One qubit and one mode with transverse coupling

With Pauli matrices X, Y, Z and an untruncated oscillator a, in units of a's quantum,
H = Z + a†a + 0.5X(a + a†).
Bound the ground energy E from below, by sums of squares and by constraints on the ground state's moments.

Bounds are rounded outwards (lower ones down, upper ones up). Gaps and percentages come from the printed numbers, unless stated otherwise.

H is real and commutes with Z(−1)^(a†a). A Ritz state with up to 6 quanta gives E ≤ −1.08834851, which is S ≈ 0.0883 below the uncoupled level at −1.000. Dropping the square A†A with A = 0.5X + a leaves −0.25 + Z, so E ≥ −1.2500, a gap of 1.8 S.

Any other squares A†A may be dropped too, if what remains acts on the qubit alone. Letting A combine a, a† and qubit operators of the same symmetry gives −1.0923, closing 98% of that gap. Further terms in A, the best pair first:
Za and Za†: −1.08855, 99.9% closed.

Pruned and rounded, such a certificate is H = R + Σ Qᵢⱼvᵢ†vⱼ, with Q positive semidefinite and given by its lower triangle:
v = (X, iY, a, a†),
Q = [0.57; −0.5, 0.47; 0.34, −0.16, 0.94; 0.16, −0.16, 0, 0.06].
Expanding reproduces H's terms with oscillators, here up to adjoints:
Xa: 0.34 + 0.16 = 0.5
a†a: 0.94 + 0.06 = 1
iYa: 0.16 − 0.16 = 0
What remains is R = −1.1, so E ≥ −1.1. This short version closes 93% of the first gap.

Allowing every A that is linear in the oscillator is the same as minimizing ⟨H⟩ over moments of degree 2 with all ⟨A†A⟩ ≥ 0, and gives −1.08855. An eigenstate also has ⟨[H, O]⟩ = 0, which that optimum violates. For example, with shares from unrounded bounds:
[H, Xa] = −0.5 − Xa + 2iYa has the mean 0.0018. Imposed alone, it closes under 1% of what is left.
[H, iYa] = −0.5Z + 2Xa − iYa − Za² − Za†a has the mean 0.0018. Imposed alone, it closes under 1% of what is left.
A ground state has ⟨O†[H, O]⟩ ≥ 0 as well, since O cannot lower its energy. One case limits the fourth moment:
O = a²: ⟨Xa†²a + 2a†²a²⟩ ≤ 0.

In the table O runs over the products whose commutator fits the degree, and ⟨Oᵢ†[H, Oⱼ]⟩ is a positive matrix.
constraints | moments | lower bound | gap/S | time
degree 2: squares | 7 | −1.08855 | 0.0023 | 9 ms
and [H, O] | 7 | −1.08847 | 0.0014 | 10 ms
and O†[H, O] | 7 | −1.08847 | 0.0014 | 20 ms
degree 4: squares alone | 17 | −1.08855 | 0.0023 | 20 ms
and O†[H, O] for O = a² | 17 | −1.08834887 | 4.1e-6 | 20 ms
and [H, O] | 17 | −1.08834874 | 2.6e-6 | 20 ms
and O†[H, O] | 17 | −1.08834852* | 1.1e-7 | 20 ms
*Proved, but the solver was too inaccurate to tell whether these constraints give more.
Squares of degree 4 alone gain nothing, as their quartic terms cannot cancel. The solver's residuals are bounded with the ground state's ‖aᵏψ‖ ≤ 0.5ᵏ, which follows from taking those powers for O. Maximizing ⟨H⟩ under the last row's constraints gives E ≤ −1.0883485 with no trial state.

With ⟨H⟩ held below the Ritz bound, the sixth row encloses these moments of the equal mixture of ground states:
moment | first row's optimum (uncertified) | proved
⟨Z⟩ | −0.939 | [−0.9395, −0.9394]
⟨Xa⟩ | −0.189 | [−0.1876, −0.1875]
⟨a²⟩ | 0.094 | [0.0937, 0.0938]
⟨a†a⟩ | 0.039 | [0.0386, 0.0387]